Barta's bound for the Heisenberg model on a polyhedron of 8 quadrilaterals and 2 hexagons

For 14 spins 1/2, H = Σ Sᵢ·Sⱼ over 22 bonds: the path 1–2–…–14, 1–8, 1–10, 2–7, 3–14, 4–13, 5–12, 6–9, 9–12, 11–14. Bound the lowest energy E with total Sᶻ = 0, and the step from E to the lowest energy with Sᶻ = 1.

Bounds are rounded outwards (lower ones down, upper ones up) unless marked “about”. Errors and the step's range come from the printed bounds.

Rotating the sublattice {1,3,5,7,9,11,13} by π about z (Marshall) makes every exchange element −1/2, so E ≥ min Hψ/ψ for any ψ > 0 on the 3432 configurations with 7 spins down. By Lieb–Mattis the ground state has spin (7 − 7)/2 = 0, so E is its energy. If a counts antiparallel bonds, ψ = 1 has Hψ/ψ = 5.5 − a. As a is at most 22 and averages 22×2×7×7/(14×13) = 154/13, −16.5 ≤ E ≤ −6.346.

Take ψ = tᵃ with t = 1.29. Exchanging an antiparallel bond's spins adds −½t^(the change in a) to the diagonal energy. The worst configuration at each a:
a | configurations | down spins of the worst | Hψ/ψ
22 | 2 | {1,3,5,7,9,11,13} | −5.5 − ½(15t⁻⁴ + 6t⁻⁵ + t⁻⁶) ≥ −9.157
18 | 34 | {2,3,5,8,9,11,13} | −3.5 − ½(4 + 2t⁻¹ + 4t⁻² + 5t⁻⁴ + 3t⁻⁵) ≥ −8.800
17 | 32 | {1,3,5,7,9,11,12} | −3 − ½(t⁵ + 2 + 4t⁻² + 3t⁻³ + 7t⁻⁴) ≥ −8.951
16 | 146 | {1,3,5,7,11,12,13} | −2.5 − ½(t⁶ + 2 + 8t⁻² + 5t⁻⁴) ≥ −9.111
15 | 112 | {1,3,5,6,7,10,13} | −2 − ½(t³ + t² + 2t + 2 + t⁻¹ + 5t⁻² + 3t⁻⁴) ≥ −8.627
14 | 446 | {1,3,5,7,8,11,12} | −1.5 − ½(2t³ + t² + 6 + 4t⁻² + t⁻⁴) ≥ −8.862
13 | 472 | {2,3,5,8,9,11,12} | −1 − ½(t⁵ + 2t + 10) ≥ −9.077
12 | 662 | {1,2,5,7,11,12,13} | −0.5 − ½(t⁶ + t⁴ + 10) ≥ −9.189
11 | 616 | {2,3,5,6,9,10,12} | −½(t⁵ + t³ + 3t² + t + 5) ≥ −8.501
10 | 450 | {1,3,4,5,6,9,10} | 0.5 − ½(3t⁴ + t³ + 2t² + t + 3) ≥ −8.537
9 | 272 | {1…6,10} | 1 − ½(t⁵ + 3t⁴ + 2t² + 2t + 1) ≥ −8.395
8 | 94 | {1,2,3,4,8,9,10} | 1.5 − ½(3t⁴ + t³ + 4t²) ≥ −7.056
7 | 80 | {1…7} | 2 − ½(2t⁵ + 2t⁴ + 2t² + 1) ≥ −6.506
6 | 12 | {1,2,3,6,7,8,9} | 2.5 − ½(2t⁴ + 3t² + t) ≥ −3.411
4 | 2 | {1,2,6…10} | 3.5 − ½(t⁶ + 3t⁴) ≥ −2.958
So E ≥ −9.189. Raising t worsens the row a = 12, and lowering it a = 22. Numerically, those values of a hold 4.4% and 17% of the true state's weight.

For comparison, H is the sum of the stars of 3 and 4 bonds around {1,3,5,7,9,11,13}, with the minima −(3 + 2)/4 and −(4 + 2)/4, so E ≥ −6×1.25 − 1.5 = −9.

The eigenvector certifies −8.32613 ≤ E ≤ −8.32612. Barta's and Rayleigh's bounds, each optimized, with parameters counted after symmetry and errors relative to that upper end:
  tᵃ (1 parameter): −9.172 (10%) and −8.115 (2.5%)
  a factor per bond (8 parameters): −8.938 (7.3%) and −8.140 (2.2%)
  + pairs at distance 2 (18 parameters): −8.853 (6.3%) and −8.215 (1.3%)
  + all pairs (26 parameters, 0.3 s): −8.698 (4.5%) and −8.251 (0.90%)
Rayleigh's best t is about 1.398, and at its unrounded value Barta's bound is about −11.3.

With 6 spins down, such functions give [−8.208, −7.766]. So by them alone the singlet–triplet gap lies between −8.208 + 8.251 = 0.043 and −7.766 + 8.698 = 0.932. That sector's eigenvector certifies [−7.79652, −7.79651], and the two eigenvectors narrow the difference to [0.5296, 0.52962].